Classical spins with Dzyaloshinskii–Moriya, pseudo-dipolar and single-ion terms on the triangular lattice, with J₁, D₁, P₂ and A

The infinite triangular lattice consists of the integer points (x, y), with metric R² = x² + xy + y². Each site has a classical unit vector S in three dimensions, and each pair of class 1 has the energy J₁ S·S′ + D₁ n·(S×S′) and each pair of class 2 has the energy P₂(n·S)(n·S′). For the separation (x, y) from S to S′, n is the shortest integer vector along (x + y, −x, −y). Each site adds A(S_x + S_y + S_z)².

class | R² | example | pairs per site
1 | 1 | (0,0) to (1,0) | 3
2 | 3 | (0,0) to (1,1) | 3

Bound the ground-state energy per site, E₀, for (J₁, D₁, P₂, A) = (3, −6, −1, −3), (−3, 4, −1, 3), (−3, 4, 1, 1) and (4, −3, −2, 3).

Decimal bounds are rounded outwards (lower ones down, upper ones up). Gaps come from the printed bounds.

The Luttinger–Tisza method relaxes |S| = 1 on every site to ⟨|S|²⟩ = 1 on average. The energy is then a quadratic form in Fourier modes, so E₀ ≥ min λ(k), where λ is the lowest eigenvalue of Λ = ½ Σ M e^(ik·r), summed over the separations r, with M the matrix of a bond S·MS′ (and twice the single-ion matrix at r = 0). Here k·r = ux + vy. The nonzero upper entries are
Λ(x,x) = J₁(cos u + cos(u−v) + cos v) + P₂(cos(2u−v) + 4cos(u+v) + cos(u−2v)) + A
Λ(x,y) = D₁(i sin(u−v) − i sin v) − P₂(2cos(2u−v) + 2cos(u+v) − cos(u−2v)) + A
Λ(x,z) = D₁(i sin u + i sin(u−v)) + P₂(cos(2u−v) − 2cos(u+v) − 2cos(u−2v)) + A
Λ(y,y) = J₁(cos u + cos(u−v) + cos v) + P₂(4cos(2u−v) + cos(u+v) + cos(u−2v)) + A
Λ(y,z) = D₁(i sin u + i sin v) − P₂(2cos(2u−v) − cos(u+v) + 2cos(u−2v)) + A
Λ(z,z) = J₁(cos u + cos(u−v) + cos v) + P₂(cos(2u−v) + cos(u+v) + 4cos(u−2v)) + A

Symmetric points of the zone, with some exact eigenvalues, are:
k₁ = (0°, 0°): 3J₁ + 3A, 3J₁ + 9P₂ (×2)
k₂ = (180°, 0°): −J₁ − 9P₂, 3P₂ − J₁, 3A − J₁
k₃ = (−120°, 120°): (6A − 3J₁)/2, (18P₂ − 3J₁)/2 (×2)

For (3, −6, −1, −3), the largest singular value of M is 9 in class 1 and 6 in class 2, and the single-ion term is at least −9, so term by term E₀ ≥ −3·9 − 3·6 − 9 = −54.
In floating point, λ = 0, −12, −27/2 at the symmetric points. The least found is −20.2000, at k = (73°, −73°). A grid of N steps along each reciprocal period misses at most B(2π/N)²/8, where B sums bounds on Λ's second derivatives in those phases. With B = 116, the grids N = 8, 64, 8192 (refined only where needed, in interval arithmetic) have the least λ = −19.1385, −20.1999, −20.19998, and so prove E₀ ≥ −28.1, −20.34, −20.2000, in 0.1 s. The eigenvector there is elliptical, with axis ratio 0.81.
Coplanar spins, optimized in the 34-site cell with periods (1,1), (17,−17) (directions not listed), have energies per site, coupling by coupling, of (−0.9313, −12.3746, −1.5862, −5.2603) and E ≤ −20.1524. So −20.2000 ≤ E₀ ≤ −20.1524. Relative to the size of the upper bound, the gaps were 168% (terms) and 0.24% (Luttinger–Tisza).

For (−3, 4, −1, 3), the largest singular value of M is √41 in class 1 and 6 in class 2, and the single-ion term is at least 0, so term by term E₀ ≥ −3·√41 − 3·6 ≥ −37.21.
Here λ = −18, 0, −9/2 at the symmetric points. The least found is −18, at k₁. With B = 108, the grids N = 8, 64, 8192 each have the least λ = −18, and so prove E₀ ≥ −26.4, −18.14, −18.0001.
Parallel spins along (1,−1,0) have energies (−9, 0, −9, 0) and E = −18. So −18.0001 ≤ E₀ ≤ −18. The gaps were 107% (terms) and 0.00056% (Luttinger–Tisza, all from the grid and rounding).

For (−3, 4, 1, 1), the largest singular value of M is √41 in class 1 and 6 in class 2, and the single-ion term is at least 0, so term by term E₀ ≥ −3·√41 − 3·6 ≥ −37.21.
Here λ = −6, −6, 15/2 at the symmetric points. The least found is −11.4553, at k = (84°, 0°). With B = 108, the grids N = 8, 64, 8192 have the least λ = −11.4121, −11.4551, −11.4553, and so prove E₀ ≥ −19.8, −11.59, −11.4554, in 0.1 s. The eigenvector there is elliptical, with axis ratio 0.90.
Coplanar spins, optimized in the 13-site cell with periods (1,0), (−6,13) (directions not listed), have energies (−3.7209, −9.6893, 0.5689, 1.4059) and E ≤ −11.4354. So −11.4554 ≤ E₀ ≤ −11.4354. The gaps were 225% (terms) and 0.17% (Luttinger–Tisza).

For (4, −3, −2, 3), the largest singular value of M is √34 in class 1 and 12 in class 2, and the single-ion term is at least 0, so term by term E₀ ≥ −3·√34 − 3·12 ≥ −53.50.
Here λ = −6, −10, −24 at the symmetric points. The least found is −24, at k₃. With B = 188, the grids N = 8, 64, 8192 have the least λ = −21.9605, −23.9663, −24.0000, and so prove E₀ ≥ −36.5, −24.20, −24.0001.
Coplanar spins with periods (1,1), (−1,2), pointing along [−1,0,1] at (0,0); [0,1,−1] at (1,0); [1,−1,0] at (0,1), have energies (−6, 0, −18, 0) and E = −24. So −24.0001 ≤ E₀ ≤ −24. The gaps were 123% (terms) and 0.00042% (Luttinger–Tisza, all from the grid and rounding).